Cutting a 12-site piece of the square lattice into fragments: lower bounds in the attractive Hubbard model

The sites, with one orbital each, lie on a square grid:

 1   2   3
 4   5   6
 7   8   9  10
        11  12

The 16 nearest-neighbour bonds are 1–2–3, 4–5–6, 7–8–9–10, 11–12, 1–4, 2–5, 3–6, 4–7, 5–8, 6–9, 9–11 and 10–12. The Hamiltonian is H = −t Σ hᵢⱼ + U Σ nᵢ↑nᵢ↓, where hᵢⱼ = Σσ (c†ᵢσ cⱼσ + h.c.) hops along a bond. Here t = 1 and U = −6, so energies are in units of t.

We bound E₀, the lowest energy of this finite lattice model with 12 electrons, using interacting pieces of at most six sites.

Bounds are rounded outwards (lower ones down, upper ones up, after a tiny safety margin that can shift even round values). Gaps and percentages come from the printed numbers.

From above, the best determinant found gives −40.922 and a Lanczos vector of spin 0 over 853,776 determinants gives E₀ ≤ −41.877, with a hopping energy of −10.2. For a lower bound, put xᵢ = nᵢ − 1 and qᵢ = xᵢ²/2. Since Σxᵢ = 0, the on-site terms equal −6Σqᵢ. If H is cut into pieces, E₀ is at least the sum of their lowest eigenvalues, each taken over all electron numbers N and spins S (Anderson's bound).

Start with the bonds. Each term is shared equally among those of the 16 pieces that contain it. Like pieces share a row.

piece | how many | N, S | energy ≥
−h₁₂ − 3q₁ − 2q₂ | 6 | 2, 0 | −3.6085
−h₂₅ − 2q₂ − (3/2)q₅ | 6 | 2, 0 | −3.0581
−h₉,₁₀ − (3/2)q₉ − 3q₁₀ | 2 | 2, 0 | −3.4197
−h₁₀,₁₂ − 3(q₁₀ + q₁₂) | 2 | 2, 0 | −4.0001

So E₀ ≥ −6×3.6085 − 6×3.0581 − 2×3.4197 − 2×4.0001 = −54.8392. The pieces' ground states disagree: ⟨q₂⟩ is 0.350 in {2, 5} but 0.383 in {2, 3} (the symmetry-averaged trial state has 0.433). Moving a little of a term to the piece where it contributes the higher energy raises the sum.

The next table tunes the shares, then adds a free-electron piece that spans the whole graph (its minimum is −Σ|one-electron levels|), and then lets overlapping pieces trade terms Sᵢ·Sⱼ, xᵢxⱼ and longer hops that cancel in the sum.

pieces | how many | sites in each | equal | tuned | free piece | trades | gap/hopping energy | seconds
bonds | 16 | 2 | −54.84 | −54.72 | −48.58 | −48.58 | 66% | 0.7
stars (a site and its neighbours) | 12 | 3–5 | −46.25 | −44.14 | −44.14 | −44.03 | 21% | 2.4
connected triples | 30 | 3 | −48.20 | −46.70 | −45.99 | −45.99 | 40% | 1.9
squares | 5 | 4 | −44.10 | −44.05 | −44.05 | −44.05 | 21% | 0.8
connected sets of four | 53 | 4 | −47.66 | −43.82 | −43.82 | −43.45 | 15% | 14
fused squares (joined in pairs where they share a bond) | 5 | 4–6 | −43.43 | −42.91 | −42.91 | −42.88 | 9.8% | 6.7

For the fused squares, the three steps remove 33%, 0% and 2% of the equal shares' gap.

Here is a whole certificate on the fused squares, with the shares from the column “tuned” rounded. Copies are images under the symmetries of H. A piece's slack is its mean in the symmetry-averaged trial state less its bound.

piece | copies | N, S | energy ≥ | slack
−0.7(h₁₂ + h₂₃) − 0.3(h₁₄ + h₃₆) − 0.6h₂₅ − 0.2h₄₅ − 0.1h₅₆ − 3q₁ − 5.9q₂ − 2.9q₃ − 0.1q₄ − 1.5q₅ + 0.2q₆ | 2 | 6, 0 | −7.798 | 0.129
−0.3(h₂₃ + h₈₉) − 0.2(h₂₅ + h₅₈) − 0.7(h₃₆ + h₅₆ + h₆₉) − 3.1q₃ − 1.5q₅ − 6.2q₆ − 2.1q₉ | 2 | 6, 0 | −7.790 | 0.295
−(h₉,₁₀ + h₉,₁₁ + h₁₀,₁₂ + h₁₁,₁₂) − 1.8q₉ − 6(q₁₀ + q₁₁ + q₁₂) | 1 | 4, 0 | −11.796 | 0.247

So E₀ ≥ −2×7.798 − 2×7.790 − 11.796 = −42.972. The slacks of all copies add up to 1.095, which is this certificate's gap, and 54% of that lies in the piece on {2, 3, 5, 6, 8, 9} and its image. The best entry in the table of all the cuts gives −42.88 ≤ E₀ ≤ −41.877.